Stability against breakup of α π⁻ π⁻ π⁻

Four point charges move in continuous three-dimensional space, with H = Σ pᵢ²/2mᵢ + Σᵢ<ⱼ qᵢqⱼ/rᵢⱼ and ħ = 1. Particles 1 to 4 are α, π⁻, π⁻, π⁻, with charges +2, −1, −1, −1 and masses 35.28, 1.321, 1.321, 1.321 in muon masses, so that energies are in muonic hartree. Only Coulomb forces act, and nothing decays. E is the bottom of the spectrum, at zero total momentum. No exclusion principle is imposed, as if identical particles were bosons or all had different internal states. Labels such as 12 name groups of particles. Is there a bound state, and by how much?

All bounds are rounded outwards (lower ones down, upper ones up), with T and the required −V rounded up. Percentages come from the printed numbers and, except the first trial function's, are rounded down.

By the HVZ theorem the continuum starts at the lowest breakup into two fragments. A trial energy proves binding only against lower bounds on those. A fragment with no attraction counts as 0, and a pair with attraction −g/r and ν = 1/mᵢ + 1/mⱼ has −g²/(2ν). Triples are bounded below by a verified local energy (Barta) or by their pairs. Upper bounds come from Gaussians or from their own breakups. Rounded outwards:
12 (α π⁻), 13, 14: g = 2, ν = 1/35.28 + 1/1.321, energy [−2.5467, −2.5466]
123 (α π⁻ π⁻), 124, 134: [−3.7003, −3.6908], at least 44% below its pair 12

The breakups, up to symmetry, are:
fragments | their charges | energy
123 + 4 | 0, −1 | [−3.7003, −3.6908]
12 + 34 | +1, −2 | [−2.5467, −2.5466]
234 + 1 | −3, +2 | 0
The lowest is 123 + 4.

A first trial function is exp(−Σ aᵢⱼrᵢⱼ²), with a₁₂ = a₁₃ = a₁₄ = 0.77 and the rest zero. Its kinetic energy is (3/2)Σaν ≈ (3/2)(3 × 0.77 × 0.7853) ≈ 2.72. Each ⟨1/r⟩ is √(8/(πΩ)), where Ω is the pair's resistance in a network of conductances aᵢⱼ: Ω₁₂ = Ω₁₃ = Ω₁₄ = 1.299, Ω₂₃ = Ω₂₄ = Ω₃₄ = 2.597. The potential energy is −6 × 1.400 + 3 × 0.9902 ≈ −5.43. The total, about −2.71, is 27% short of −3.7003.

Sums of such Gaussians, symmetrized and with every aᵢⱼ locally optimized as a random search adds terms, under a growing cap on their widths, give in ball arithmetic the upper bounds U. Margins are relative, and rounded down.
Gaussians | U | margin below −3.7003 | below −3.6908 (no proof) | seconds
1 | −3.43 | −7.31% | −7.07% | 0.02
3 | −3.80 | 2.69% | 2.95% | 0.07
8 | −3.85 | 4.04% | 4.31% | 0.3
20 | −3.8706 | 4.60% | 4.87% | 1.1
60 | −3.8724 | 4.65% | 4.92% | 3.0
200 | −3.8725 | 4.65% | 4.92% | 19

U first passes −3.7003 with three Gaussians. The system is bound, by at least 0.172. A separate splitting of H into triples gives E ≥ −4.031, so the binding energy is at most 0.341.

In the last trial state (⟨1/r⟩ is rounded so as to raise the energy, and ⟨r⟩ is uncertified):
pairs | qᵢqⱼ | ⟨1/r⟩ | ⟨r⟩ | ⟨r⟩ of the pair alone
12, 13, 14 | −2 | 1.7406 | 1.02 | 0.589
23, 24, 34 | +1 | 0.89966 | 1.59 | –
Its potential energy is thus V ≤ −7.7446, and its kinetic energy is found to be T ≤ 5.3128/m₁ + 1.6390/m₂ + 1.6390/m₃ + 1.6390/m₄. For other masses the same state, best dilated, gives E ≤ −V²/(4T). That proves binding if it's below each breakup whose fragments don't have opposite charges, since a 1/r tail binds any that do. For a fragment of three or more, lighter particles keep the lower bound, and ones f times as heavy at worst multiply it by f. For example:
change | T | E ≤ | those breakups ≥ | verdict
m₁ × 0.5 | 4.0234 | −3.726 | −3.701 (123 + 4) | bound
m₁ × 0.9 | 3.8896 | −3.855 | −3.701 (123 + 4) | bound
m₁ × 1.1 | 3.8591 | −3.885 | −4.071 (123 + 4) | undecided
m₁ × 2 | 3.7975 | −3.948 | −7.401 (123 + 4) | undecided
m₂ × 0.5 | 5.1135 | −2.932 | −3.701 (123 + 4) | undecided
m₂ × 0.9 | 4.0107 | −3.738 | −3.701 (123 + 4) | bound
m₂ × 1.1 | 3.7600 | −3.987 | −4.071 (123 + 4) | undecided
m₂ × 2 | 3.2525 | −4.610 | −7.401 (123 + 4) | undecided
m₂, m₃ and m₄ × 0.5 | 7.5950 | −1.974 | −3.701 (123 + 4) | undecided
m₂, m₃ and m₄ × 0.9 | 4.2864 | −3.498 | −3.701 (123 + 4) | undecided
m₂, m₃ and m₄ × 1.1 | 3.5344 | −4.242 | −4.071 (123 + 4) | bound
m₂, m₃ and m₄ × 2 | 2.0117 | −7.453 | −7.401 (123 + 4) | bound
At the original masses it's enough that −V ≥ 7.5712 > √(4 × 3.8728 × 3.7003). The repulsions add up to at most 2.699 and can only raise thresholds, so they could all be 6.4% stronger.

Suppose that only one level of the trial state's symmetry lay below ρ = −3.7003, which isn't proved. With the state's variance of 0.0908 and ρ − U ≥ 0.172, Temple's inequality would give E ≥ −3.8725396 − 0.0908/0.172 ≥ −4.401, no better than −4.031. A further calculation, which weights the residual by the inverse kinetic energy (Lehmann and Goerisch), would give −3.8725850. Without the hypothesis, this shows only that some level lies between that value and ρ.